Proving the ground-state spin of a square antiprism as the repulsion varies

The eight sites have one orbital each, and the 16 bonds are 1–2–…–8, 1–3, 1–7, 1–8, 2–4, 2–8, 3–5, 4–6, 5–7 and 6–8. The Hamiltonian is H = −t Σ hᵢⱼ + U Σ nᵢ↑nᵢ↓, where hᵢⱼ = Σσ (c†ᵢσ cⱼσ + h.c.) hops along a bond. Here t = 1, so energies are in units of t.

E(S) is the finite model's lowest energy with 10 electrons and total spin S. Which spin is lowest at each point of 3 ≤ U ≤ 8?

Lower bounds are rounded down, intervals where the spin is proved are rounded inwards, and those that contain a crossing outwards. Percentages come from the printed intervals.

The one-electron levels are −4, −1.414 (twice), 0, 1.414 (twice) and 2 (twice), so 10 free electrons leave an open shell, with two in the two orbitals at 1.414. Values on a grid prove nothing in between, but each E is a minimum of functions linear in U, and so is concave. It therefore lies above the chord through any two lower bounds, between their points, and below the straight line ⟨H(U)⟩ of any one trial state, whose slope is that state's number of doubly occupied sites. The lower bounds below come from verified Cholesky factorizations (the numbers of multiplets are 1176 for S = 0 and 1512 for S = 1; 8.8 s in all), and the lines from the lowest state at each point, rounded upwards.

U | E(0) ≥ | line above E(0) | E(1) ≥ | line above E(1) | other spins ≥
3 | −2.4397 | −9.7809 + 2.4471U | −2.5795 | −10.1169 + 2.5125U | −1.4424
4 | −0.0584 | −9.3556 + 2.3244U | −0.1323 | −9.6798 + 2.3869U | 0.8245
5 | 2.2227 | −8.9931 + 2.2432U | 2.2045 | −9.2541 + 2.2918U | 3.0253
5.5 | 3.3365 | −8.8344 + 2.213U | 3.3409 | −9.0591 + 2.2546U | 4.1068
6 | 4.4365 | −8.6894 + 2.1877U | 4.4601 | −8.8788 + 2.2232U | 5.1782
8 | 8.7368 | −8.2222 + 2.1199U | 8.8131 | −8.2988 + 2.139U | 9.3912

The lines above E(0) from U = 6 and 8 meet at U ≈ 6.890855, at a height of 6.3857. The nearest rival chord, under E(1), is at 6.3990 there and clears both ends too, so S = 0 on that whole interval. Between U = 5 and 5.5, the chord under E(0) minus the line −9.2541 + 2.2918U above E(1) goes from 0.0178 to −0.0143, which gives S = 1 from 5 up to 5.277. Between U = 5.5 and 5, the chord under E(1) minus the line −8.8344 + 2.213U above E(0) goes from 0.0038 to −0.0261, which gives S = 0 from 5.5 down to 5.44. The points were chosen one at a time, each near the middle of a long stretch that was still open. Using every interval's chords and the lines from its two ends, they decide this much:

point added | proved | share of the range left open
3 and 8 | S = 1 on (3, 3.5); S = 0 on (7.53, 8) | 81%
6 | S = 1 on (3, 3.63); S = 0 on (5.86, 8) | 45%
5 | S = 1 on (3, 3.77) and (4.55, 5.22); S = 0 on (5.66, 8) | 24%
4 | S = 1 on (3, 5.22); S = 0 on (5.66, 8) | 8.8%
5.5 | S = 1 on (3, 5.32); S = 0 on (5.44, 8) | 2.4%

The triplet and the singlet cross somewhere in 5.32 ≤ U ≤ 5.44. At U = 5.5 their lines' slopes are 2.2546 and 2.213, so raising U favours the singlet.